The Lipkin–Meshkov–Glick model with 14 fermions: bounds from sums of squares

14 fermions occupy two 14-fold levels a distance 20 apart, in the multiplet of largest quasi-spin. They have the pair-scattering term −(S₊² + S₋²)/2. On the 15 states of S = 7, with [S_x, S_y] = iS_z,
H = −S_x² + S_y² + 20 S_z.
Bound the lowest eigenvalue E.

Bounds are rounded outwards (lower ones down, upper ones up). Gaps and percentages come from the printed numbers, unless stated otherwise.

A coherent state along the unit vector n has ⟨S_x²⟩ = 45.5 n_x² + 3.5, so ⟨H⟩ = −45.5 n_x² + 45.5 n_y² + 140 n_z. At n = (0, 0, −1), E ≤ −140.00. At the unrounded minimum the curvatures of ⟨H⟩/S are 7.000 and 33.00, so harmonic fluctuations would lower its −140.000 by (√33.00 − √7.000)²/4, to −142.401 (uncertified). With m the projection on the unrounded best n, the states m = 6 and 5 lie 20.0 and 40.0 above m = 7, and |⟨7|H|5⟩| ≈ 9.54. Mixing m ≥ 5 gives E ≤ −142.158, m ≥ 3 gives E ≤ −142.419 and m ≥ −1 gives E ≤ −142.441.

Berezin–Lieb. H is an integral over coherent-state projectors, which resolve the identity, of a function found by S_x → 8 n_x and S_x² → 8·8.5 n_x² − 4. So E is at least that function's minimum on the sphere. The function is −68 n_x² + 68 n_y² + 160 n_z. Adding 80.24 (n² − 1) and completing squares, E ≥ −80.24 − 80²/80.24 ≥ −160.01.

Real squares. Adding 1.34 times the Casimir S_x² + S_y² + S_z² = 56 gives H + 75.04 = 0.34 S_x² + 2.34 S_y² + 1.34 S_z² + 20 S_z. Completing each square, E ≥ −75.04 − 10²/1.34 ≥ −149.67. Equality would need the sharp values S_x = 0, S_y = 0 and S_z ≈ −7.46, against ΔS_x ΔS_y ≥ |⟨S_z⟩|/2 ≈ 3.73.

Complex squares are positive too, and bring in the commutators:
A = 0.41 S_x − 0.99 iS_y, A†A = 0.1681 S_x² + 0.9801 S_y² + 0.4059 S_z,
B = 1.41 S_z + 9.505, B†B = 1.9881 S_z² + 26.8041 S_z + 90.345025.
With 1.41 times the Casimir,
H + 78.96 = 0.41 S_x² + 2.41 S_y² + 1.41 S_z² + 20 S_z = A†A/0.41 + B†B/1.41 + r S_y² − 9.505²/1.41,
where r = 2.41 − 0.99²/0.41 ≈ 0.020 > 0. So E ≥ −78.96 − 9.505²/1.41 ≥ −143.04.

Diagonalization gives E ≤ −142.44112, which is about 2.44 below the best coherent state's −140.000. Gaps are shares of that 2.44. The ground state's unrounded moments give ⟨A†A/0.41⟩ ≈ 0.12, ⟨B†B/1.41⟩ ≈ 0.44 and ⟨r S_y²⟩ ≈ 0.033. The harmonic estimate is too high by 1.6%. The best sums of squares of polynomials of degree d in the spin give these bounds, beside the (uncertified) moments of their dual solutions. Each row has its own certificate, which isn't printed, so d = 1 can beat the rounded squares above.
d | operators | E ≥ | gap | ⟨S_x²⟩ | ⟨S_y²⟩ | ⟨S_z²⟩ | ⟨S_z⟩ | time
1 | 4 | −143.00134 | 23% | 8.35 | 1.39 | 46.27 | −6.80 | 20 ms
2 | 9 | −142.44118 | 0.0025% | 6.94 | 1.70 | 47.36 | −6.86 | 60 ms
exact | – | −142.44113 | – | 6.94 | 1.70 | 47.36 | −6.86 | –

For other spins, with the linear terms multiplied by S/7, the energy, that scale and each method's gap are below. The row S = 7 uses the figures above, and the others unrounded ones.
S | E ≤ | scale | Berezin–Lieb | real squares | d = 1 | d = 2
7/2 | −36.07 | 1.07 | 833% | 337% | 46% | ≤0.01%
7 | −142.44 | 2.44 | 720% | 296% | 23% | 0.0025%
14 | −565.25 | 5.25 | 662% | 274% | 12% | ≤0.01%
28 | −2250.93 | 10.9 | 632% | 263% | 5.9% | ≤0.01%